28 electrons in a three-dimensional parabolic dot

N = 28 electrons have H = Σ½(pᵢ² + rᵢ²) + ΣV(rᵢⱼ) on ℝ³, in oscillator units, with V = 2/r for each of 378 pair distances r. This is Hooke's atom with ω = 1/4 in atomic units. E is the ground-state energy.

Bounds are rounded outwards (lower ones down, upper ones up), and the constants in the tangent and Onsager bounds in the safe direction. Gaps come from the printed numbers.

Filling shells gives 2 × 1.5 + 6 × 2.5 + 12 × 3.5 + 8 × 4.5 = 96 for V = 0, of which 94.5 is internal. Keeping fractions x of the internal kinetic energy and y of the trap leaves 94.5√(xy).

Tangent: convexity in r² gives 1/r ≥ 3/(2 × 4.1) − r²/(2 × 4.1³). Over 378 pairs that uses 28 × 2/4.1³ ≤ 0.81253 of the trap, so E ≥ 1.5 + 94.5√0.18747 + 1134/4.1, at least 319.00.

Pairs: give them 0.4 of the kinetic energy and 0.9 of the trap, as 0.8p²/28 + 0.9r²/56 + 2/r each. Its levels are certified to be at least 0.7945 if even and 0.7982 if odd, and the Young diagram [2¹⁴] allows the most even pairs, (378 − 168)/2 = 105. So E ≥ 1.5 + 94.5√(0.6 × 0.1) + 105 × 0.7945 + 273 × 0.7982 ≥ 325.97. Giving them everything, as Hall and Post do, yields 324.35.

Onsager: centre a countercharge 28 on the centre of mass, ρ = 0, filling a ball of radius 4.05. Its potential is at least 42(1 − ρ²/49.2075)/4.05, and its self-energy is 470.4/4.05. Spreading each electron in a ball of radius 4.05/∛28 costs at most 0.9∛28/4.05. As field energy is positive, ΣV + 0.842992 × ½Σρᵢ² ≥ 2 × (174.2222 − 18.8944) up to rounding, so E ≥ 1.5 + 94.5√0.157008 + 310.6556, at least 349.60.

From above, average the C(20, 8) determinants of least quanta at internal frequency Ω. By relative quanta q, with 1/r in units of √(Ω/2π):
q | pairs | ⟨1/r⟩ | product
0 | 5117/152 | 2 | 67.329
1 | 5607/38 | 4/3 | 196.737
2 | 3687/76 | 7/6 | 56.599
3 | 2010/19 | 1 | 105.789
4 | 2985/152 | 11/12 | 18.002
5 | 819/38 | 5/6 | 17.961
6 | 49/38 | 25/32 | 1.007
The sum is 463.424, so the energy is 1.5 + 47.25(Ω + 1/Ω) + 369.759√Ω, and Ω = 0.37 gives E ≤ 371.61.

Relative to the shift 371.61 − 96, the gaps are 19% for the tangent, 17% for pairs and 8.0% for Onsager, so 349.60 ≤ E ≤ 371.61.

For other N:
N | free | tangent point | tangent bound | radius | Onsager | Ω | upper
14 | 39 | 3.35 | 101.93 | 3.35 | 107.62 | 0.45 | 117.11
27 | 91.5 | 4.05 | 300.43 | 4 | 328.67 | 0.37 | 349.73
29 | 100.5 | 4.1 | 337.98 | 4.1 | 371.01 | 0.36 | 393.95
56 | 238 | 5 | 1001.76 | 5 | 1129.59 | 0.29 | 1179.30